An exciton in a square quantum well

An electron and a hole with m_h/m_e = 1.5 lie between hard walls at z = 0 and 0.25. With p their relative momentum in the plane and r their distance, H = ½p² − 0.3∂²/∂z_e² − 0.2∂²/∂z_h² − 1/r, in effective atomic units. In the continuum, enclose E, the second level with L_z = 0 that is even about the midplane, measured from 8π².

Bounds are rounded outwards (lower ones down, upper ones up), with the costs Δ rounded down, and θ and the lowest K up. Percentages come from the printed bounds, and the one after “at most” is rounded up.

With ρ the distance in the plane, 1/r ≤ 1/ρ gives the two-dimensional level n = 3/2, E ≥ −2/9.

Subband n is sin(nπz/0.25). The next six pairs of electron and hole subbands of even parity, (2, 2), (1, 3), (3, 1), (2, 4), (3, 3) and (1, 5), cost 3, 16/5, 24/5, 39/5, 8 and 48/5 times 8π² more than the lowest, or at least Δ = 236, 252, 378, 615, 631 and 757. Hydrogen's ground state gives ⟨1/r⟩ ≤ √(2⟨K⟩) for the whole kinetic energy K. The ratio of that bound to K's excess over the threshold falls as K grows. So in the higher subbands it is greatest at their lowest K, about 316, where it's √632/236 ≤ θ = 0.11. So 0.89Δ is left after the attraction. Let V(ρ) be the elements of 1/r from the lowest subband, with V₁ the diagonal one. Keeping that subband alone, the planar well of depth V₁ bounds E from above. Completing a square with each higher subband's remaining cost gives the deeper well W = V₁ + ΣV²/(0.89Δ), which bounds it from below. The table shows three of the V. Its W sums five, unrounded, and charges the rest of the variance to the sixth Δ.
ρ | 1/ρ | V₁ | V to (2, 2) | V to (1, 3) | V to (3, 1) | variance of 1/r | W | 1/ρ + 0.001
0.01 | 100 | 32.1 | 13 | −6.7 | −6.7 | 650 | 33.8 | 100
0.02 | 50.0 | 24.1 | 7.9 | −4.2 | −4.2 | 180 | 24.7 | 50.0
0.05 | 20.0 | 14.5 | 2.9 | −1.6 | −1.6 | 17 | 14.6 | 20.0
0.1 | 10.0 | 8.75 | 0.92 | −0.52 | −0.52 | 1.5 | 8.75 | 10.0
0.2 | 5.00 | 4.78 | 0.19 | −0.11 | −0.11 | 0.062 | 4.79 | 5.00
0.5 | 2.00 | 1.98 | 0.015 | −0.0090 | −0.0090 | 4.1e-4 | 1.98 | 2.00
1 | 1.00 | 0.998 | 0.0020 | −0.0012 | −0.0012 | 6.9e-6 | 0.998 | 1.00
2 | 0.500 | 0.500 | 2.5e-4 | −1.5e-4 | −1.5e-4 | 1.1e-7 | 0.500 | 0.501
4 | 0.250 | 0.250 | 3.2e-5 | −1.9e-5 | −1.9e-5 | 1.7e-9 | 0.250 | 0.251
10 | 0.100 | 0.100 | 2.0e-6 | −1.2e-6 | −1.2e-6 | 7.1e-12 | 0.100 | 0.101
The last column is proved to exceed W, so E ≥ −0.001 − 1²/(2·1.5²) ≥ −0.224, which gains nothing. The mean squared separation along z is 0.0625·(1/6 − 1/π²) ≈ 0.00408, so far out V₁ ≈ 1/ρ − 0.00204/ρ³.

Fine staircases put V₁'s level between −0.203460 and −0.203277, so E ≤ −0.203277. All the V² add up to the variance of 1/r in the lowest subband, so W's sum can stop after a few terms, with the remainder charged to the next Δ:
terms | next Δ | lower | gap/binding | seconds
0 | 236 | −0.203897 | 0.31% | 0.6
1 | 252 | −0.203877 | 0.30% | 0.6
2 | 378 | −0.203789 | 0.25% | 0.6
3 | 615 | −0.203730 | 0.22% | 0.6
5 | 757 | −0.203716 | 0.22% | 0.6
So one subband misses at most 0.22% of the binding energy, which is taken at the upper bound. The staircases' own error is 42% of the last gap.

The one-subband state has ⟨ρ⟩ ≈ 3.81 and ⟨V₁⟩ ≈ 0.393, and ⟨V²⟩/Δ is 0.025/236 ≈ 1.1e-4 for (2, 2), 0.0072/252 ≈ 2.9e-5 for (1, 3), 0.0072/378 ≈ 1.9e-5 for (3, 1), 0.0025/615 ≈ 4.1e-6 for (2, 4) and 0.010/631 ≈ 1.6e-5 for (3, 3) (uncertified).

Scaling the width, with each E measured from its own subband:
width | θ | lower | upper | gap/binding
0.075 | 0.032 | −0.214986 | −0.214852 | 0.062%
0.15 | 0.064 | −0.209526 | −0.209286 | 0.11%
0.2 | 0.085 | −0.206455 | −0.206125 | 0.16%
0.25 | 0.11 | −0.203716 | −0.203277 | 0.22%
0.3 | 0.13 | −0.201240 | −0.200677 | 0.28%